Glauber dynamics of the Ising antiferromagnet in a field on the two-leg ladder

Every site of the two-leg ladder (each site has 2 leg bonds and 1 rung bond) has a spin + or −. A configuration's weight has a factor 3/5 per bond with equal spins and 3 per +. At rate 1 each site is redrawn given the rest. Bound the generator's least nonzero decay rate Δ, for all large periodic systems whose length is a multiple of 6 cells.

All bounds and ranges are rounded outwards (lower limits down, upper ones up). The percentage width comes from the printed bounds.

Dobrushin's bound. A one-site difference between two coupled copies heals at rate 1. It spreads to a neighbour no faster than its influence, the total variation by which it changes that neighbour's law. So Δ ≥ 1 − Σ influence. Throughout, outside neighbours are treated as independent, even if shared or adjacent, which only adds cases. A site's law, as one neighbour (the partner) changes, with one row for each value of its odds:
other neighbours | odds +:− without the partner | P(+) if the partner is +, − | influence
leg bond:
leg +, rung + | 27:25 | 81/206, 9/14 | 180/721
leg +, rung − | 3:1 | 9/14, 5/6 | 4/21
leg −, rung − | 25:3 | 5/6, 125/134 | 20/201
rung bond:
leg ++ | 27:25 | 81/206, 9/14 | 180/721
leg +− | 3:1 | 9/14, 5/6 | 4/21
leg −− | 25:3 | 5/6, 125/134 | 20/201
Here 1 − (2·180/721 + 1·180/721) gives Δ ≥ 181/721.

Pairs. Minus the generator is a sum H of projectors hₓ = 1 − (conditional average over site x), which commute unless adjacent, so H² ≥ H + Σ{h,h′} over bonds. Also {h,h′} ≥ −c(h + h′), with c the two sites' maximal correlation given the rest. The largest distinct values:
bond | their odds without each other | joint weights | c²
leg | 27:25, 27:25 | [[729,1125], [1125,625]] | 810000²/(1854·1750·1854·1750) = 32400/519841
rung | 27:25, 27:25 | [[729,1125], [1125,625]] | 810000²/(1854·1750·1854·1750) = 32400/519841
So the largest c on each bond equals the largest influence, and this gains nothing on Dobrushin.

The coefficient of h may depend on the other sites, which h leaves alone. An exact check shows {h,h′} + ah + a′h′ ≥ 0 with these a, listed by the site's odds without its partner, for partner +, −:
leg bond: 27:25 → 0.22, 0.3; 3:1 → 0.17, 0.28; 25:3 → 0.1, 0.2
rung bond: 27:25 → 0.21, 0.3; 3:1 → 0.18, 0.27; 25:3 → 0.09, 0.26
Over its bonds, a site's a add up to 2·0.22 + 0.21 = 0.65 amid leg ++, rung +; 0.3 + 0.17 + 0.18 = 0.65 amid leg +−, rung +; 2·0.17 + 0.3 = 0.64 amid leg ++, rung −; 0.28 + 0.1 + 0.27 = 0.65 amid leg +−, rung −; 2·0.28 + 0.09 = 0.65 amid leg −−, rung +; 2·0.2 + 0.26 = 0.66 amid leg −−, rung −. The largest possible sum is 0.66, so Δ ≥ 0.34.

Clusters. A semidefinite program shares the products in H² among the bonds and the connected sets of k sites, so that each set's Σb{h,h′} + Σah is ≥ 0 for every boundary. Then Δ ≥ 1 − Σa, summed over the sets that contain a site.
k | shapes | boundary cases | Δ ≥ (each a constant) | Δ ≥ (each a depends on the neighbours) | unknowns in the latter | seconds
2 | 2 | 12 | 0.251 | 0.368 | 12 | 0.01
3 | 2 | 42 | 0.297 | 0.378 | 49 | 0.09
4 | 5 | 115 | 0.366 | 0.387 | 115 | 0.9
5 | 6 | 318 | 0.372 | 0.391 | 248 | 19
Without the positive products of non-neighbours, k = 5 gives 0.379.

Upper bound. Δ ≤ ⟨H²⟩/⟨H⟩ for any test function. Take Σεₓuₓ, with u = 1, −1 on +, − and ε alternating in sign. With dₓ = hₓuₓ, the ratio is 1 + 2Σ_bonds Re(ε*ε′)⟨dd′⟩/Σ_sites |ε|²⟨d²⟩. Each average lies between its extremes over all boundary conditions of a surrounding patch:
patch | ⟨d²⟩ | ⟨dd′⟩ leg | ⟨dd′⟩ rung | Δ ≤
6 sites (0.01 s) | 0.716 to 0.872 | 0.136 to 0.195 | 0.144 to 0.182 | 0.523
10 sites (0.01 s) | 0.769 to 0.813 | 0.146 to 0.164 | 0.152 to 0.159 | 0.454
14 sites (0.02 s) | 0.787 to 0.799 | 0.155 to 0.161 | 0.156 to 0.158 | 0.417
20 sites (0.4 s) | 0.791 to 0.795 | 0.1567 to 0.1574 | 0.1565 to 0.1567 | 0.409
Per cell, the last is 1 + (−4·0.1567 − 2·0.1565)/(2·0.795). So 0.391 ≤ Δ ≤ 0.409, a width of 4.4% of the upper bound.